Three proposed lower bounds for 9 electrons (5 up, 4 down) in a 3D trap

In the 3D continuum and in oscillator units, 9 electrons (5 up, 4 down) have H = Σ (pᵢ² + rᵢ²)/2 + Σ 3/(2rᵢⱼ), with 36 pairs. E is the lowest energy.
Test these claims.
(a) Use 1/r ≥ 3/(2·2.9) − r²/(2·2.9³). Each electron's 8 partners reduce its spring constant by 12/2.9³, and the terms rᵢ·rⱼ average to zero, so E ≥ (43/2)·√(1 − 12/2.9³) + 81/2.9.
(b) Use 1/r ≥ 3/(2·2.9) − r²/(2·2.9³). An antisymmetric state of 9 fermions needs 13 quanta, so E ≥ 3/2 + 25·√(1 − 13.5/2.9³) + 81/2.9.
(c) Add a neutralizing ball of radius 2.9. The field's energy is positive, so Σ 1/rᵢⱼ ≥ 0.9·9²/2.9 − Σ rᵢⱼ²/(2·2.9³), and E ≥ 3/2 + 20·√(1 − 13.5/2.9³) + 109.35/2.9.

Final and intermediate bounds are rounded outwards (lower ones down, upper ones up) unless marked otherwise, with their coefficients rounded in the safe direction. The gap comes from the printed bounds.

1. A determinant. Fill the unit oscillator's orbitals, labelled by Cartesian quanta: (0,0,0) (1,0,0) (0,1,0) (0,0,1) (1,1,0) for spin up; (0,0,0) (1,0,0) (0,1,0) (0,0,1) for spin down. The pair distribution follows from the form factors ⟨a|e^(ik·r)|b⟩, quoted without e^(−x/2), where x = k²/2. Each mode contributes the Laguerre polynomial Lₙ(y) on the diagonal, and the squared modulus (m!/n!)y^(n−m)[Lₘ^(n−m)(y)]² between m < n quanta, with y half the square of that component of k. The squared form factors between different orbitals average to x/3 for (0,0,0)(1,0,0), (0,0,0)(0,1,0), (0,0,0)(0,0,1); x²/15 for (0,0,0)(1,1,0), (1,0,0)(0,1,0), (1,0,0)(0,0,1), (0,1,0)(0,0,1); x/3 − 2x²/15 + x³/35 for (1,0,0)(1,1,0), (0,1,0)(1,1,0); x³/105 for (0,0,1)(1,1,0).
Averaged over directions, the square of the diagonal form factors' sum is 81 − 48x + 8.4x² − 8x³/21 + x⁴/105.
Exchange removes the sum of all squared moduli, 5 + 19x²/15 + 2x³/105 + x⁴/105 (spin up) and 4 + x² (spin down).
Halving the rest, Σ⟨e^(ik·rᵢⱼ)⟩ = (36 − 24x + 46x²/15 − x³/5)e^(−x). By Fourier transformation, xʲe^(−x) adds to ⟨rˢ⟩ the Gaussian's value times (−s/2)(1 − s/2)…(j − 1 − s/2).
In Σ⟨1/rᵢⱼ⟩ the powers of x count as 1, 1/2, 3/4, 15/8 times √(2/π), which gives (36 − 12 + 2.3 − 3/8)·√(2/π) ≤ 20.686.
No particle can lose a quantum, so the centre of mass is in its ground state, and the relative motion has the oscillator energy 8 + 12 = 20, half of it kinetic.

2. The upper bound. Stretching only the relative coordinates by t gives ⟨H⟩ ≤ 3/2 + 10/t² + 10t² + 31.029/t. At t = 1.32, E ≤ 48.18.

3. A bound that holds. 1/r is convex in r², so 1/r ≥ 3/(2d) − r²/(2d³) for any d > 0, which leaves a solvable oscillator. The sum of rᵢⱼ² is the particle number times the sum of squared distances from the centre of mass, so only the relative modes soften, to a frequency Ω. Here Ω² = 1 − 13.5/d³ and the constant is 81/d. Filling shells, the relative modes give at least 20Ω. At and near the optimized d:
d = 2.5: Ω = √(1 − 13.5/2.5³) ≥ 0.3687 and E ≥ 3/2 + 20·0.3687 + 81/2.5 ≥ 41.27
d = 2.8: Ω = √(1 − 13.5/2.8³) ≥ 0.6205 and E ≥ 3/2 + 20·0.6205 + 81/2.8 ≥ 42.83
d = 3.5: Ω = √(1 − 13.5/3.5³) ≥ 0.8277 and E ≥ 3/2 + 20·0.8277 + 81/3.5 ≥ 41.19

4. The claims.
(a) comes to about 43.25, which the bounds here don't decide. The argument fails. Σ rᵢ·rⱼ over pairs can be as low as −Σ rᵢ²/2, which replaces 8 by 9 for the relative modes.
(b) comes to about 46.14, which the bounds here don't decide. The argument fails. The spatial function is antisymmetric only within the 5 up and the 4 down, which needs eight quanta.
(c) comes to 52.57 (rounded down), and is false: the trial state lies at least 4.39 below it. The field's energy includes each electron's own, which has to be made finite by smearing and then subtracted. With balls, that takes off at least 0.9·9^(4/3)/2.9.

Result: 42.83 ≤ E ≤ 48.18. The gap is 20.1% of the trial energy's rise above the free level, 48.18 − 43/2 = 26.68.